Ground-state bootstrap of two coupled Kerr oscillators with one-photon driving

Bosonic modes a and b have, with no cut-off on the number of quanta,
  H = a†²a² − a†a + 2b†²b² + 2b†b − (b† + b) − a†b†ab − 0.5(a†²b + b†a²).
Bound its lowest eigenvalue E₀ on both sides.

Bounds, including derived ones, are rounded outwards (lower ones down, upper ones up). Widths, growth factors and percentages come from the printed numbers.

Means are taken in a ground state, averaged over a → −a and complex conjugation, so they are real. The equations of motion are
  [a, H] = 2a†a² − b†ab − a†b − a
  [b, H] = −a†ab + 4b†b² − 0.5a² + 2b − 1
Stationarity, ⟨[O, H]⟩ = 0, gives
  O = b: −⟨a†ab⟩ + 4⟨b†b²⟩ − 0.5⟨a²⟩ + 2⟨b⟩ − 1 = 0
  O = a²: 4⟨a†a³⟩ − 2⟨b†a²b⟩ − 2⟨a†ab⟩ − ⟨b⟩ = 0
  O = b²: −2⟨a†ab²⟩ + 8⟨b†b³⟩ − ⟨a²b⟩ + 8⟨b²⟩ − 2⟨b⟩ = 0
  O = b†a²: 5⟨a†b†a³⟩ − 6⟨b†²a²b⟩ + 0.5⟨a†²a²⟩ − 2⟨a†b†ab⟩ − 2⟨b†a²⟩ + ⟨a²⟩ − ⟨b†b⟩ = 0
No operator lowers the ground energy, so ⟨O†[H, O]⟩ ≥ 0:
  O = a: −2⟨a†²a²⟩ + ⟨a†b†ab⟩ + ⟨b†a²⟩ + ⟨a†a⟩ ≥ 0
  O = a†: 2⟨a†²a²⟩ − ⟨a†b†ab⟩ − ⟨b†a²⟩ + 3⟨a†a⟩ − ⟨b†b⟩ − 1 ≥ 0
  O = b: ⟨a†b†ab⟩ − 4⟨b†²b²⟩ + 0.5⟨b†a²⟩ − 2⟨b†b⟩ + ⟨b⟩ ≥ 0
  O = b†: −⟨a†b†ab⟩ + 4⟨b†²b²⟩ − 0.5⟨b†a²⟩ − ⟨a†a⟩ + 10⟨b†b⟩ − ⟨b⟩ + 2 ≥ 0
  O = a†a: 2⟨b†a²⟩ ≥ 0
  O = a†b: 3⟨a†²b†a²b⟩ − 5⟨a†b†²ab²⟩ + 0.5⟨a†b†a³⟩ − ⟨b†²a²b⟩ + 3⟨a†b†ab⟩ − 5⟨b†²b²⟩ + 0.5⟨b†a²⟩ + ⟨a†ab⟩ − 3⟨b†b⟩ + ⟨b⟩ ≥ 0

For a short certificate, H equals −2.75 + v†Gv, where the positive pivots of G's Gaussian elimination show that it is a sum of squares:
  v = (a², b†b, a†a, b, b†, 1), G = [0.35, 0, 0, −0.5, 0, 0; 0, 2, −0.5, 0.53, −0.53, −0.69; 0, −0.5, 0.65, −0.13, 0.13, −0.825; −0.5, 0.53, −0.13, 1.17, 0, −0.5; 0, −0.53, 0.13, 0, 0.21, 0.03; 0, −0.69, −0.825, −0.5, 0.03, 2.54], pivots ≈ 0.35, 2.0, 0.53, 0.32, 0.0070, 0.048
So E₀ ≥ −2.75. With squares only, the optimum has ⟨(a†a − 1)(a†a − 2)⟩ = −0.065, which no whole number of quanta allows. Imposing the sign of such products, near the mean numbers that diagonalization gives for the Kerr modes and their total, closes 1.5% of its distance from the best upper bound found below.

By themselves, squares O†O with O above degree 2 add nothing, since their leading terms can't cancel. They count in the rows that impose both ⟨O†O⟩ ≥ 0 and ⟨O†[H, O]⟩ ≥ 0, which do not use the products. The table has the least and greatest ⟨H⟩ that the constraints allow, for all O up to a degree, from exactly checked semidefinite duals. The width between them is relative to 0.707, the best upper bound's gain over the best coherent state, whose energy is about −1.181.

constraints | free moments | lower | upper | width | seconds
squares only | 21 | −2.2029 | none | — | 0.04
squares and such products | 21 | −2.1981 | none | — | 0.07
both, degree 2 | 31 | −2.158 | −0.573 | 2.2 | 0.1
both, degree 3 | 69 | −1.965 | −1.559 | 0.57 | 0.7
both, degree 4 | 127 | −1.888320888 | −1.88832045 | 6.2×10⁻⁷ | 7

A trial state with 30 oscillator states a mode gives E₀ ≤ −1.888320886. With constraints left out at degree 3, each bound's distance from the opposite end of the best interval, [−1.888320888, −1.888320886], grows by the factor in brackets:

restriction | lower | upper
O above degree 2 only annihilates | −2.044 (×2.0) | −0.696 (×3.6)
O above degree 2 has at most one creation operator | −1.984 (×1.2) | −0.913 (×3.0)
no O above degree 2 mixes modes | −2.029 (×1.8) | −1.205 (×2.1)
⟨O†[H, O]⟩ ≥ 0 only to degree 2, stationarity kept | −1.969 (×1.1) | −0.952 (×2.8)
⟨O†O⟩ only to degree 2 | −2.095 (×2.7) | −1.149 (×2.2)

With ⟨H⟩ at most the trial state's energy, the constraints bound other means, beside uncertified values.

mean of | certified at degree 3 | an optimum with squares only
a†a | [1.12, 1.71] | 1.76
b†b | [0.48, 0.68] | 0.81
a†²a² | [0.3, 1.5] | 1.45
a†² + a² | [0.94, 1.68] | 1.07
a†b†ab | [0.54, 1.12] | 1.40

The best coherent state, rounded to a = 1 and b = 0.6, gives E₀ ≤ −1.180. On the Fock states |1, 0⟩, |1, 1⟩, |1, 2⟩, |3, 0⟩, |3, 1⟩,
  H = [−1, −1, 0, 0, 0; −1, 0, −√2, −0.5√6, 0; 0, −√2, 5, 0, −√3; 0, −0.5√6, 0, 3, −1; 0, 0, −√3, −1, 2],
and the vector (1, 0.87, 0.22, 0.25, 0.16) gives E₀ ≤ −1.867. The ratio ⟨a†²a²⟩/⟨a†a⟩² is in [0.1, 1.2], which doesn't decide between bunching and antibunching.